Bounds on ground-state correlations in the infinite-U Hubbard model on a chain with 8-rings and four sites per cell at n = 1/4

Spin-½ electrons move on an infinite one-dimensional lattice with sites A, B, C and D in each cell, and the operators c are projected so that no site is doubly occupied. Each cell's bonds, with the far end's cell offset in brackets, are of three types:
  α: A–D, B–C
  β: B–D
  γ: A–A(1), C–C(1)
Coordination numbers are 3 for A and C, and 2 for B and D.

  H = −Σ_bonds t T_ij,

with T_ij = Σ_σ (c†_iσ c_jσ + h.c.) and n_i = n_i↑ + n_i↓. Here t = 1. There are n = 1/4 electrons per site, or 1 per cell, and e is the ground-state energy per site. What can be proved about ⟨S(A0)·S(D0)⟩ and ⟨n(A0)⟩, with S_i the spin at i, and about other local means, in any ground state averaged over the translations and point symmetries of H? Sites are named by position, so B1 is site B of cell 1.

Bounds and proved ranges are rounded outwards (lower ends down, upper ends up). Percentages and ratios come from the printed numbers.

Averaging also over spin rotations changes none of the means bounded here. The state's expectation values (moments) have the given density, and obey four more kinds of constraint. Minimizing and maximizing a mean over all symmetric moments that do so is a semidefinite program, whose dual certifies the range.

Positivity: ⟨O†O⟩ ≥ 0 for every O on one bond, and for all linear combinations of the following. Operators are taken from windows: those of radius 0 to 6, counted in bonds, around the sites A0 A1 hold 2, 6, 12, 20, 28, 36 and 44 sites. The largest supplies c_i. That of radius 2 supplies S_i; n_i; c†_i c_j; c_i c_j; ñ_i c_j; S_i c_j. Here a pair i, j is a bond; ñ_i = n_i − 2/3. Adjoints and all spin components are included. These involve 784 moments and give e ≥ −0.5481.

Energy: a ground state lies below every trial state. Uncorrelated sites, filled at random, have energy 0. A Fermi sea with one fixed spin direction on each site (a net spin of 0.12 per site) gives e ≤ −0.5024. Matrix-product states of bond dimension 16, 40 and 100 give e ≤ −0.5009, −0.5058 and −0.5076. So the moments' energy is held below −0.5076.

Stationarity: ⟨[H, O]⟩ = 0 for every number-conserving O. A search among O of low degree gave 15 independent equations with no new moments, raising the bound to −0.5475. An example follows. We write S_ij = ½ c†_i σ c_j + h.c. (σ being the Pauli matrices).
O = Σ_σ c†_iσ c_jσ − h.c., with i = D0, j = A0, gives after merging equivalent terms
  −2⟨n(A0)⟩ + 2⟨n(B0)⟩ − ⟨T(A0,B0)⟩ + 2⟨T(D0,A1)⟩ + 0.5⟨n(D0) T(A0,B0)⟩ − 2⟨S(D0)·S(A0,B0)⟩ − ⟨n(A0) T(D0,A1)⟩ + 4⟨S(A0)·S(D0,A1)⟩ = 0.
From the best trial state's unrounded means these terms are about −0.59316, 0.40684, −0.29907, 0.49762, 0.00622, 0.02676, 0.00027 and −0.04548, which cancel to five decimals. Without stationarity, the moments found at the lowest and highest ⟨S(A0)·S(D0)⟩ make it 0.02 and 0.06.

Stability: the state is a ground state of H − μN for some chemical potential μ, so ⟨O†[H − μN, O]⟩ ≥ 0. This is imposed for linear combinations of one-site operators from the window of radius 2. Since μ is unknown, they have to conserve N. For Hermitian O it is the sum rule ⟨[O, [H, O]]⟩ ≥ 0:
  O = n(A0) gives ⟨T(A0,D0)⟩ + 2⟨T(A0,A1)⟩ ≥ 0.

The table has the proved ranges as constraints are added, and then as some are weakened again.
constraints | ⟨S(A0)·S(D0)⟩ | ⟨n(A0)⟩ | seconds
single bonds and energy | −0.099 to 0.033 | 0.106 to 0.500 | <0.1
positivity and energy | −0.046 to 0.018 | 0.184 to 0.427 | 3
+ stationarity | −0.045 to 0.016 | 0.233 to 0.394 | 3
+ stability | −0.045 to 0.016 | 0.233 to 0.394 | 3
all four, with the mean-field ceiling −0.5024 | −0.049 to 0.017 | 0.226 to 0.398 | 3
no energy ceiling | −0.188 to 0.063 | 0.046 to 0.454 | 3
no energy ceiling and no stability | −0.188 to 0.063 | 0.046 to 0.454 | 2
For ⟨S(A0)·S(D0)⟩, stationarity narrows the range by 4.7%. With no ceiling it is 4.1 times as wide. For ⟨n(A0)⟩, stationarity narrows the range by 34%. With no ceiling it is 2.5 times as wide.

With all constraints, the proved ranges are these, beside uncertified values.
mean | bonds apart | proved range | best trial state | mean field
⟨n(A0)⟩ | 0 | 0.233 to 0.394 | 0.297 | 0.307
⟨n(B0)⟩ | 0 | 0.106 to 0.267 | 0.203 | 0.193
⟨T(A0,A1)⟩ | 1 | 0.282 to 0.601 | 0.415 | 0.441
⟨T(A0,D0)⟩ | 1 | 0.299 to 0.491 | 0.424 | 0.405
⟨T(B0,D0)⟩ | 1 | 0.055 to 0.529 | 0.353 | 0.318
⟨T(A0,B0)⟩ | 2 | 0.003 to 0.471 | 0.299 | 0.203
⟨T(A0,D1)⟩ | 2 | 0.147 to 0.368 | 0.249 | 0.216
⟨S(A0)·S(D0)⟩ | 1 | −0.045 to 0.016 | −0.005 | 0.005
⟨S(A0)·S(A1)⟩ | 1 | −0.063 to 0.026 | 0.002 | 0.011
⟨S(B0)·S(D0)⟩ | 1 | −0.054 to 0.019 | −0.006 | 0.003
⟨n(B0) n(D0)⟩ | 1 | 0.000 to 0.078 | 0.010 | 0.012
⟨n(A0) n(A1)⟩ | 1 | 0.002 to 0.108 | 0.045 | 0.046
⟨n(A0) n(D0)⟩ | 1 | 0.000 to 0.068 | 0.015 | 0.018
⟨n(A0) n(A2)⟩ | 2 | 0.000 to 0.196 | 0.084 | 0.089
⟨n(A0) n(B0)⟩ | 2 | 0.000 to 0.127 | 0.042 | 0.049
⟨n(A0) n(D1)⟩ | 2 | 0.000 to 0.115 | 0.047 | 0.048

The sign of the spin correlation is left open for ⟨S(A0)·S(D0)⟩, ⟨S(A0)·S(A1)⟩ and ⟨S(B0)·S(D0)⟩. The ranges exclude none of the mean-field values. The energy itself is known to 7.9% of the 0.5076 gained over the uncorrelated sites: −0.5475 ≤ e ≤ −0.5076.